Rydberg blockade on an 11-site fragment of the face-centred cubic lattice, at detuning Δ = 0

Among 11 atoms, the blockaded pairs are 1–2, 1–3, 1–4, 2–3, 2–5, 2–6, 2–7, 3–4, 3–6, 3–7, 3–8, 4–7, 5–6, 5–10, 6–7, 6–8, 6–10, 7–10, 8–9, 8–11, 9–11. No such pair may be doubly excited. In units of half the Rabi frequency, H = −Σ σˣᵢ − Δk on the allowed configurations, where k counts excited atoms and Δ = 0. Bound the lowest energy E₀.

Bounds, including those on Hψ/ψ, ⟨k⟩ and the cliques' levels, are rounded outwards (lower ones down, upper ones up). Widths come from the printed bounds.

Keeping the blockade only inside the cliques {1,4}, {2,3,6,7}, {5,10}, {8,9,11} enlarges the space, which can only lower the energy. Each clique is then a superatom whose drive grows as √size, with lowest level −√4 = −2, −√3 > −1.733 and −√2 > −1.415, so E₀ ≥ −2 − 1.733 − 2×1.415 = −6.563.

Off-diagonal elements are ≤ 0, so E₀ ≥ min Hψ/ψ for any ψ > 0 (Barta). The N(k) configurations with k excitations leave at most F(k) atoms free to be excited. Take ψ = 0.61ᵏ. Then Hψ/ψ (last column) is lowest for an excited set that leaves the most free:
k | N | such a set | its free atoms | F | −k/0.61 − 0.61F ≥
0 | 1 | {} | {1…11} | 11 | −6.71
1 | 11 | {9} | {1…7,10} | 8 | −6.52
2 | 34 | {1,5} | {7,8,9,11} | 4 | −5.72
3 | 34 | {1,5,7} | {8,9,11} | 3 | −6.75
4 | 6 | {1,5,7,8} | {} | 0 | −6.56
So this ψ gives E₀ ≥ −6.75. From above, ψ = 0.55ᵏ weights the rows by N×0.3025ᵏ ≈ 1, 3.33, 3.11, 0.941, 0.0502. The unrounded weights give ⟨k⟩ ≥ 1.491, so E₀ ≤ −(2/0.55)⟨k⟩ ≤ −5.42.

Now let ψ be any function of k. Barta gives E₀ ≥ −6.28 if every ratio r(k) = ψ(k+1)/ψ(k) has F(k)r(k) ≤ 6.28 − k/r(k−1). Rounding each down:
  r(0) = 6.28/11 → 0.5709
  r(1) = (6.28 − 1/0.5709)/8 → 0.56604
  r(2) = (6.28 − 2/0.56604)/4 → 0.68667
  r(3) = (6.28 − 3/0.68667)/3 → 0.63702
and finally 6.28 − 4/0.63702 ≈ 0.00076 ≥ 0. This is a tridiagonal eigenproblem with squared off-diagonals (k+1)F(k) = 11, 16, 12, 12. Rayleigh's upper bound replaces F(k) by its mean (k+1)N(k+1)/N(k), giving 11, 2²×34/11 ≈ 12.4, 3²×34/34 ≈ 9.00, 4²×6/34 ≈ 2.82.

Or each excited atom brings its own factor:
atoms | neighbours | factor | true occupation ≈
9, 11 | 9: {8,11} | 0.58 | 0.19
1, 4, 5, 10 | 1: {2,3,4} | 0.67 | 0.19
8 | 8: {3,6,9,11} | 0.58 | 0.12
2, 7 | 2: {1,3,5,6,7} | 0.63 | 0.12
3, 6 | 3: {1,2,4,6,7,8} | 0.32 | 0.05
Of the 86 configurations, none is worse than the first of these three:
  {3,5,9} excited, none free: −1/0.32 − 1/0.67 − 1/0.58 ≥ −6.342
  none excited, all free: −4×0.67 − 2×0.63 − 2×0.32 − 3×0.58 ≥ −6.320
  {1,5,7} excited, {8,9,11} free: −2/0.67 − 1/0.63 − 3×0.58 ≥ −6.313
So E₀ ≥ −6.342, against −6.75 with one factor.

Barta's and Rayleigh's bounds, each optimized separately, with parameters counted after symmetry and widths relative to the 5.5444 that driving provably gains:
  ψ(k), from the two tridiagonal eigenvalues (4 parameters): [−6.2800, −5.4421], 15%
  a factor per excited atom (5 parameters): [−6.3130, −5.5096], 14%
  × a function of k (8 parameters): [−6.0217, −5.5181], 9.1%
  × a factor per free atom (12 parameters): [−5.6071, −5.5426], 1.2%
  × second-neighbour pair factors (16 parameters): [−5.5716, −5.5434], 0.51%
  eigenvector (all 86 configurations): [−5.5445, −5.5444]

Eigenvectors also give E₀ ≥ −5.1661 at Δ = −0.25 and −5.9617 at 0.25. By concavity in Δ, the ground state's ⟨k⟩ lies between 4(5.5444 − 5.1661) = 1.5132 and 4(5.9617 − 5.5444) = 1.6692.